Barta bounds for the 6fφ level of ClH¹⁷⁺ at R = 1.2

An electron in ℝ³ has H = −½Δ − 17/r_A − 1/r_B in atomic units, with A and B fixed 1.2 apart. With ξ = (r_A+r_B)/1.2 and η = (r_B−r_A)/1.2, 6fφ is ρ³e^(3iφ)f(ξ)g(η), in cylindrical ρ and φ, where f has 2 nodes and g has no node. We enclose its energy E without any integral.

Bounds are rounded outwards (lower ones down, upper ones up). Gaps come from the printed bounds.

For E = −(25/18)p², 2r_Ar_B(H−E) acts on fg as the sum of
X = −(ξ²−1)∂² − 8ξ∂ + p²(ξ²−1) − 21.6ξ and Y = −(1−η²)∂² + 8η∂ + p²(1−η²) − 19.2η.
X's third eigenvalue α and Y's lowest β grow with p and cancel at 6fφ, so α + β ≥ 0 at some p proves E ≥ −(25/18)p². Barta's inequality, applied between the nodes, keeps them within the ranges of Xf/f and Yg/g for trial functions with the right numbers of nodes. These ratios have poles unless Xf and Yg vanish at the nodes.

From below, take p = 1.778, t = (ξ−1)/(ξ+1) in [0,1), and f = (ξ+1)^(2.08) e^(−1.778ξ)h(t). Then Xf/f has the term (3.556×6.08 − 21.6)ξ ≥ 0.02048, and the rest is −15.7165 − 10.5664t − [t(1−t)²h″ + (4 − 4.952t − 6.16t²)h′]/h. Put h = (t−0.366)(t−0.581)exp(∫v dt) with v ≈ −0.0076 + 0.0775t, which makes Xf vanish at 0.366 and 0.581. That makes the rest
2.1274 − 0.8068t + 0.9966t² + 0.0815t³ + 0.0132t⁴ − 0.0060t⁵,
whose turning and end values are 2.1274 at t = 0, 1.9694 at 0.39 and 2.4058 at 1. Adding the ξ term's 0.02048, α ≥ 1.989.
Put g = exp(∫v dη) with v = 2.28 − 0.12η. Then Yg/g = 3.1613 − 19.2η − 3.1613η² − (1−η²)(5.0784 − 0.5472η + 0.0144η²) + 8η(2.28 − 0.12η)
= −1.9171 − 0.4128η + 0.9427η² − 0.5472η³ + 0.0144η⁴,
whose turning and end values are 0.0000 at η = −1, −1.9708 at 0.29, −1.9145 at 0.90 and −1.9200 at 1. So β ≥ −1.971, α + β ≥ 0.018, and E ≥ −(25/18)(1.778)² ≥ −4.391. Here and below, coefficients are shown rounded, but each step and value uses the exact ones.

From above, take p = 1.765, and f = (ξ+1)^(2.11) e^(−1.765ξ)h(t). Then Xf/f has the term (3.53×6.11 − 21.6)ξ ≤ −0.0317, and the rest is −15.8883 − 10.7821t − [t(1−t)²h″ + (4 − 4.84t − 6.22t²)h′]/h. Put h = (t−0.37)(t−0.584)exp(∫v dt) with v ≈ 0.1082 − 0.1565t, which makes Xf vanish at 0.37 and 0.584. That makes the rest
1.3389 + 1.7903t − 1.7266t² − 0.2949t³ + 0.0829t⁴ − 0.0245t⁵,
whose turning and end values are 1.3389 at t = 0, 1.7718 at 0.47 and 1.1661 at 1. Adding the ξ term's −0.0317, α ≤ 1.741.
Put g = exp(∫v dη) with v = 2.36 − 0.27η. Then Yg/g = 3.1152 − 19.2η − 3.1152η² − (1−η²)(5.2996 − 1.2744η + 0.0729η²) + 8η(2.36 − 0.27η)
= −2.1844 + 0.9544η − 0.0485η² − 1.2744η³ + 0.0729η⁴,
whose turning and end values are −1.8400 at η = −1, −2.5099 at −0.50, −1.8740 at 0.50 and −2.4800 at 1. So β ≤ −1.840, α + β ≤ −0.099, and E ≤ −(25/18)(1.765)² ≤ −4.326.

At p = 1.778, α's floor 1.989 becomes −0.13 with the node 0.366 at 0.356, −10.00 with the node 0.366 at 0.376, −21.96 with the node 0.581 at 0.571 and −1.30 with the node 0.581 at 0.591. At p = 1.778, β's floor −1.971 becomes −20.16 without the coefficient 2.28 and −2.16 without the coefficient −0.12. Without (ξ+1)^(2.08), Xf/f would fall like −7.376ξ and give no bound.

Tuning p, the nodes and the polynomials in the two exponents, of the listed degrees in t and η, gives these bounds on E. It starts from a fit to the finite-difference results below. The slack is how far the floors lie under α and β at the true p.
degrees | lower | upper | gap/(−E) | slack under α, β | time
2, 0 | −7.31 | −2.52 | 110% | 9×10⁻⁵, 17 | 0.1 s
2, 1 | −4.39 | −4.13 | 5.9% | 9×10⁻⁵, 0.1 | 60 ms
3, 2 | −4.377 | −4.361 | 0.37% | <10⁻⁶, 0.02 | 70 ms
3, 3 | −4.3740 | −4.3715 | 0.057% | <10⁻⁶, 0.002 | 70 ms
4, 4 | −4.37382 | −4.37357 | 0.0057% | <10⁻⁶, 0.0005 | 90 ms
5, 6 | −4.3737578 | −4.3737516 | 0.00014% | <10⁻⁶, 1×10⁻⁵ | 0.1 s

Finite differences, uncertified, give E ≈ −4.37376 and α = −β ≈ 1.949, with f vanishing at t ≈ 0.367 and 0.582. At degree 2, the best Yg/g touches its floor at 0.33 (weight 0.86) and 1.00 (weight 0.14), the weights being the Lagrange multipliers of the search for the highest floor. As a distribution these have ⟨η⟩ = 0.42 and ⟨η²⟩ = 0.23, against the true 0.42 and 0.25.